Delsarte–Yudin bounds for 8 particles on the sphere S⁵ with the flat-topped repulsion exp(−(r/1.2)³)

N = 8 classical particles lie on the unit sphere in ℝ⁶, and r is the chord between two. The energy E sums exp(−(r/1.2)³) over all 28 pairs, and E₀ is its minimum. Particles may coincide.

Bounds, including those on the energy's second difference in N, are rounded outwards (lower ones down, upper ones up). Gaps and the slack on the trial come from the printed bounds.

Write exp(−(r/1.2)³) as f(t), with t = x·y = 1 − r²/2. The zonal polynomials of S⁵ are P₁ = t, P₂ = (6t² − 1)/5, P₃ = (8t³ − 3t)/5, P₄ = (80t⁴ − 48t² + 3)/35, P₅ = (24t⁵ − 20t³ + 3t)/7, … By the addition theorem, each structure factor S_k = 1 + (1/4) Σ_pairs P_k(t) is a sum of squares. For h = Σ c_k P_k,
E = 32 c₀ − 4 h(1) + Σ_pairs (f − h) + 4 Σ_(k≥1) c_k S_k,
so E₀ ≥ 32 c₀ − 4 h(1) if h ≤ f and c₁, c₂, … ≥ 0. Numerically f = 0.265 + 0.515 P₁ + 0.326 P₂ + 0.0310 P₃ − 0.0687 P₄ − 0.0442 P₅ − 0.0137 P₆ + … The negative P₄ term rules out h = f.

Linear programs find h, and interval arithmetic proves h ≤ f. The dual optimum (uncertified) gives a particle w partners at each contact point t, and its first negative S_k shows the least degree worth trying next.
degree | t (w) with w ≥ 0.01 | f(t) | lower bound | next S_k ≤ −0.002 (k ≤ 14) | seconds
1 | −0.143 (7) | 0.135 | 3.790 | S₂ = −0.23 | 0.03
2 | −1 (0.25), −0.111 (6.8) | 0.01, 0.147 | 3.9797 | – | 0.06

The best of 300 descents has, numerically, the same distances around every particle. Its pairs lie at t = −1/3 (×12), 0 (×16), where f = 0.08046, 0.1946. Its S_k start 0, 0, 1.4, 1.2, 0.85, 0.95. Its verified energy gives 3.9797 ≤ E₀ ≤ 4.0791. Random positions average 7.422, so the correlation energy (the amount that the upper bound saves) is 3.343. Relative to the correlation energy, the gap is 8.6% at degree 1 and 3.0% at 2.

A short certificate is exactly
h = 0.2347 + 0.437 P₁ + 0.212 P₂,
with h ≤ f proved on 9 subintervals. It has h(1) = 0.8837 against f(1) = 1, so E₀ ≥ 3.975. Its slack on the trial is 0.104. From unrounded values, the S_k supply under 0.1% of that. The table shares out the rest, assigning the trial's pairs to the nearest local minimum of f − h.
t | P₁, P₂ | f | h | pairs | share of slack
−1 | −1, 1 | 0.0098 | 0.0097 | 0 | 0%
−0.111 | −0.111, −0.185 | 0.1471 | 0.1469 | 28 | over 99.9%
1 | 1, 1 | 1.0000 | 0.8837 | 0 | 0%

The same h gives E₀ ≥ 0.11735N² − 0.44185N for every N.
N | lower | upper
6 | 1.573 | 1.745
7 | 2.6572 | 2.6696
8 | 3.975 | 4.0791
9 | 5.528 | 5.700
10 | 7.316 | 7.517
With the best bounds for 8, this puts E₀(9) − 2E₀(8) + E₀(7) between 0.02 and 0.42.